Counting the levels of KF²⁷⁺ under −128/9 at R = 3

An electron in ℝ³ has H = −½Δ − 19/r_A − 9/r_B in atomic units, with A and B fixed 3 apart. How many states, not counting spin, lie below E = −128/9?

Intervals for energies are rounded outwards (lower ends down, upper ends up). The percentage comes from the printed numbers.

The united atom, of charge 28, has n < 21/4 there, or 1 + 4 + 9 + 16 + 25 = 55 states. Separate atoms, each shifted by the other charge over R, have 1 + 4 + 9 + 16 = 30 on A under −101/9 and 1 + 4 = 5 on B under −71/9. The classical phase space holds 26.0. None of this is a proof.

With ξ = (r_A+r_B)/3, η = (r_B−r_A)/3 and axial angular momentum ±m, 2r_Ar_B(H + 128/9) splits into
X = −∂(ξ²−1)∂ + m²/(ξ²−1) + 64(ξ²−1) − 84ξ and Y = −∂(1−η²)∂ + m²/(1−η²) + 64(1−η²) − 30η.
Its positive prefactor keeps the number of negative directions, so each pair of eigenvalues with αᵢ + βⱼ < 0 is one level under −128/9, whose united-atom name has l = j+m and n = i+l+1. On Laguerre and Legendre series X and Y are diagonal plus squares. Dropping all squares gives αᵢ ≥ 16(2i+m+1) − m²/4 − 106.3125 and βⱼ ≥ l(l+1) − 30. Keeping the squares among the first N and L coefficients raises these floors, and setting the other coefficients to zero gives ceilings. That brackets the number of levels at each m:
N | L | m=0 | m=1 | m=2 | m≥3 | states | time
0 | 0 | 0–33 | 0–24 | 0–16 | 0–17 | 0–147 | 1 ms
2 | 3 | 4–29 | 3–18 | 1–11 | 0–6 | 12–99 | 9 ms
3 | 5 | 9–22 | 4–12 | 1–6 | 0–1 | 19–60 | 10 ms
4 | 7 | 9–17 | 4–8 | 1–3 | 0–1 | 19–41 | 10 ms
5 | 9 | 10–13 | 5–6 | 2 | 0 | 24–29 | 10 ms
6 | 12 | 11 | 5 | 2 | 0 | 25 | 20 ms

Here are the eigenvalues, each certified to a unit in its last place, and the last β with which each α has a negative sum. All of them grow with m, so the first empty m ends the list.
m = 0: α = −73.0, −47.5, −17.2, 16.9, …; β = −13.1, 18.6, 42.8, 45.9, 63.5, 67.5, 79.3, …. −73.0 pairs up to 67.5 (1sσ to 6hσ); −47.5 pairs up to 45.9 (2sσ to 5fσ); −17.2 pairs up to −13.1 (3sσ).
m = 1: α = −61.50, −33.38, −1.07, …; β = 3.76, 33.46, 55.12, 57.83, 71.06, …. −61.50 pairs up to 57.83 (2pπ to 5gπ); −33.38 pairs up to 3.76 (3pπ).
m = 2: α = −49.7, −19.3, …; β = 20.7, 48.2, 66.5, …. −49.7 pairs up to 48.2 (3dδ, 4fδ).
m = 3: α = −37.66, …; β = 37.79, …. No sum is negative.
That makes exactly 11 + 2×(5 + 2) = 25 states.

Compared with the united atom, 6hσ has sunk below −128/9 while 18 levels have risen above −128/9. The last level in is 4fδ, in [−14.541, −14.540], and the first out is 4dπ, in [−14.207, −14.206]. Phase space was 4.0% too high.

At R = 1.5, X's last terms become 16(ξ²−1) − 42ξ, and Y's 16(1−η²) − 15η.
m = 0: α = −40.1, −29.8, −14.8, 3.6, 24.9, …; β = −6.2, 9.7, 18.6, 21.9, 29.5, 39.0, 50.7, …. −40.1 pairs up to 39.0 (1sσ to 6hσ); −29.8 pairs up to 29.5 (2sσ to 6gσ); −14.8 pairs up to 9.7 (3sσ, 4pσ); 3.6 pairs up to −6.2 (4sσ).
m = 1: α = −36.76, −23.43, −6.51, 13.43, …; β = 2.77, 16.41, 23.20, 29.70, 39.22, …. −36.76 pairs up to 29.70 (2pπ to 5gπ); −23.43 pairs up to 23.20 (3pπ to 5fπ); −6.51 pairs up to 2.77 (4pπ).
m = 2: α = −32.7, −17.1, 1.6, …; β = 11.9, 23.4, 30.7, 39.8, …. −32.7 pairs up to 30.7 (3dδ to 5gδ); −17.1 pairs up to 11.9 (4dδ).
m = 3: α = −28.3, −10.6, …; β = 21.3, 31.6, …. −28.3 pairs up to 21.3 (4fφ).
m = 4: α = −23.5, …; β = 31.5, …. No sum is negative.
That makes exactly 14 + 2×(8 + 4 + 1) = 40 states. From R = 3, the list gains 4fφ, 4dδ, 4dπ, 4pπ, 4pσ, 4sσ, 5gδ, 5fπ and 6gσ.

At R = 6, X's last terms become 256(ξ²−1) − 168ξ, and Y's 256(1−η²) − 60η.
m = 0: α = −140.6, −83.1, −21.3, 44.6, …; β = −27.1, 36.6, 89.0, 96.2, 144.3, …. −140.6 pairs up to 96.2 (1sσ to 4fσ); −83.1 pairs up to 36.6 (2sσ, 3pσ); −21.3 pairs up to −27.1 (3sσ).
m = 1: α = −113.0, −53.2, 10.7, …; β = 5.8, 67.5, 117.8, …. −113.0 pairs up to 67.5 (2pπ, 3dπ); −53.2 pairs up to 5.8 (3pπ).
m = 2: α = −85.2, −23.3, …; β = 38.7, 98.3, …. −85.2 pairs up to 38.7 (3dδ).
m = 3: α = −57.3, …; β = 71.6, …. No sum is negative.
That makes exactly 7 + 2×(3 + 1) = 15 states. From R = 3, the list loses 4fδ, 4fπ, 4dσ, 5gπ, 5gσ, 5fσ and 6hσ.